Magnetization steps of spins 1 on a Möbius ladder with 8 rungs

All 16 sites have spin s = 1. H = Σ J Sᵢ·Sⱼ over 24 bonds:
J = 1 on the path 1–2–…–16, 1–9, 1–16, 2–10, 3–11, 4–12, 5–13, 6–14, 7–15, 8–16
Bound the lowest energy E(S) of each total spin. With M the total Sᶻ, which M are provably the ground state's in H − hM?

Bounds on E(S) are rounded outwards (lower ones down, upper ones up), and the largest ε is rounded up. Gaps, steps and percentages come from the printed numbers.

The polarized state has E(16) = 24×1 = 24. A magnon Σ uᵢS⁻ᵢ lowers this by ε if εuᵢ = Σⱼ J sⱼ(uᵢ − uⱼ). Here Σⱼ J sⱼ is 3 on every site, which leads to ε(ε − 2)²(ε − 4)(ε² − 4ε + 2)²(ε⁴ − 16ε³ + 92ε² − 224ε + 194)² = 0. The largest ε is the top root of ε⁴ − 16ε³ + 92ε² − 224ε + 194, just under 5.8478 (2-fold). With each spin split into 2s spins 1/2, magnons are bosons whose hard cores and SᶻSᶻ repulsion (J > 0) only raise the energy, so E(16 − k) ≥ 24 − 5.8478k, and ε is the saturation field.

For S = 8, split H − 3M into solvable pieces and their symmetry images, whose minima add up to a lower bound. S(A) sums the spins on the sites A, and a ⊗ b → c gives the sizes of two spins and of their sum. M′ is a piece's own M:
  0.5 S₁·S₂ − 0.5M′ is least at 1 ⊗ 1 → 0: 0.5×(−2) − 0.5×0 = −1 [16 images]
  0.5 S(1,8)·S(9,16) − M′ is least at 2 ⊗ 2 → 1: 0.5×(−5) − 1×1 = −3.5 [8 images]
Bonds in several pieces get their full J: 2×0.5 = 1 on 1–2, 1–9 (and bonds equivalent by symmetry). The pieces' fields total 2×1 + 2×0.5 = 3 on every site. The sum is −16×1 − 8×3.5 = −44, so at M = S, E(S) ≥ −44 + 3S.

A moment bound minimizes ⟨H⟩ requiring only ⟨O†O⟩ ≥ 0 for spin polynomials O of a given degree (at degree 3, scalars and vectors on connected sites), and that S² acts as S(S+1) in the moments used. From degree 2 it also uses two facts about a sector's lowest state: ⟨[H, Sᵢ·Sⱼ×Sₖ]⟩ = 0, and ⟨[O, [H, O]]⟩ ≥ 0 for O = Σ c Sᵢ·Sⱼ. At S = 8 the sizes are 8 (<0.1 s), 284 (0.4 s) and 912 (2 s) moments. Certified bounds on E(S), with the pieces retuned for each S:
S | multiplets | magnons ≥ | pieces ≥ | degree 1 ≥ | degree 2 ≥ | degree 3 ≥ | trial ≤
15 | 15 | 18.152 | 18.000 | −1.706 | 17.766 | 18.119 | 18.153
14 | 120 | 12.304 | 12.000 | −7.189 | 11.908 | 12.298 | 12.525
13 | 664 | 6.456 | 6.000 | −12.306 | 6.428 | 6.847 | 7.209
12 | 2820 | 0.608 | 0.000 | −17.057 | 1.322 | 1.778 | 2.228
11 | 9708 | −5.239 | −5.000 | −21.443 | −3.411 | −2.936 | −2.409
10 | 28,000 | −11.087 | −10.000 | −25.463 | −7.769 | −7.291 | −6.697
9 | 69,120 | −16.935 | −15.000 | −29.118 | −11.750 | −11.283 | −10.630
8 | 148,122 | −22.783 | −20.000 | −32.407 | −15.353 | −14.908 | −14.216
7 | 278,070 | −28.631 | −23.000 | −35.331 | −18.575 | −18.162 | −17.416
6 | 459,576 | −34.478 | −26.000 | −37.889 | −21.410 | −21.036 | −20.260
5 | 669,240 | −40.326 | −29.000 | −40.082 | −23.855 | −23.523 | −22.734
4 | 854,880 | −46.174 | −32.000 | −41.910 | −25.901 | −25.608 | −24.835
3 | 945,504 | −52.022 | −32.000 | −43.372 | −27.537 | −27.273 | −26.561
2 | 877,320 | −57.870 | −32.000 | −44.468 | −28.759 | −28.501 | −27.915
1 | 625,992 | −63.717 | −32.000 | −45.199 | −29.557 | −29.293 | −28.898
0 | 227,475 | −69.565 | −32.000 | −45.565 | −29.943 | −29.664 | −29.555

Relative to the spectrum's width, about 24 + 29.555 = 53.555, the worst gaps to the trial energies are 75% for magnons (at S = 0), 13% for pieces (at S = 4), 37% for degree 1 (at S = 15), 2.2% for degree 2 (at S = 7) and 1.5% for degree 3 (at S = 5).

M = S is lowest wherever its trial energy − hS is below the lower bound − hS′ of every other spin S′. That proves these steps below saturation:
  M = 0 between h = 0 and −29.293 + 29.555 = 0.262
This, at M = 0, spans 4.5% of the saturation field. The table leaves M = 1, 2, 3, 4, 5, 6, 7, 8, 9, 10, 11, 12, 13, 14 and 15 undecided.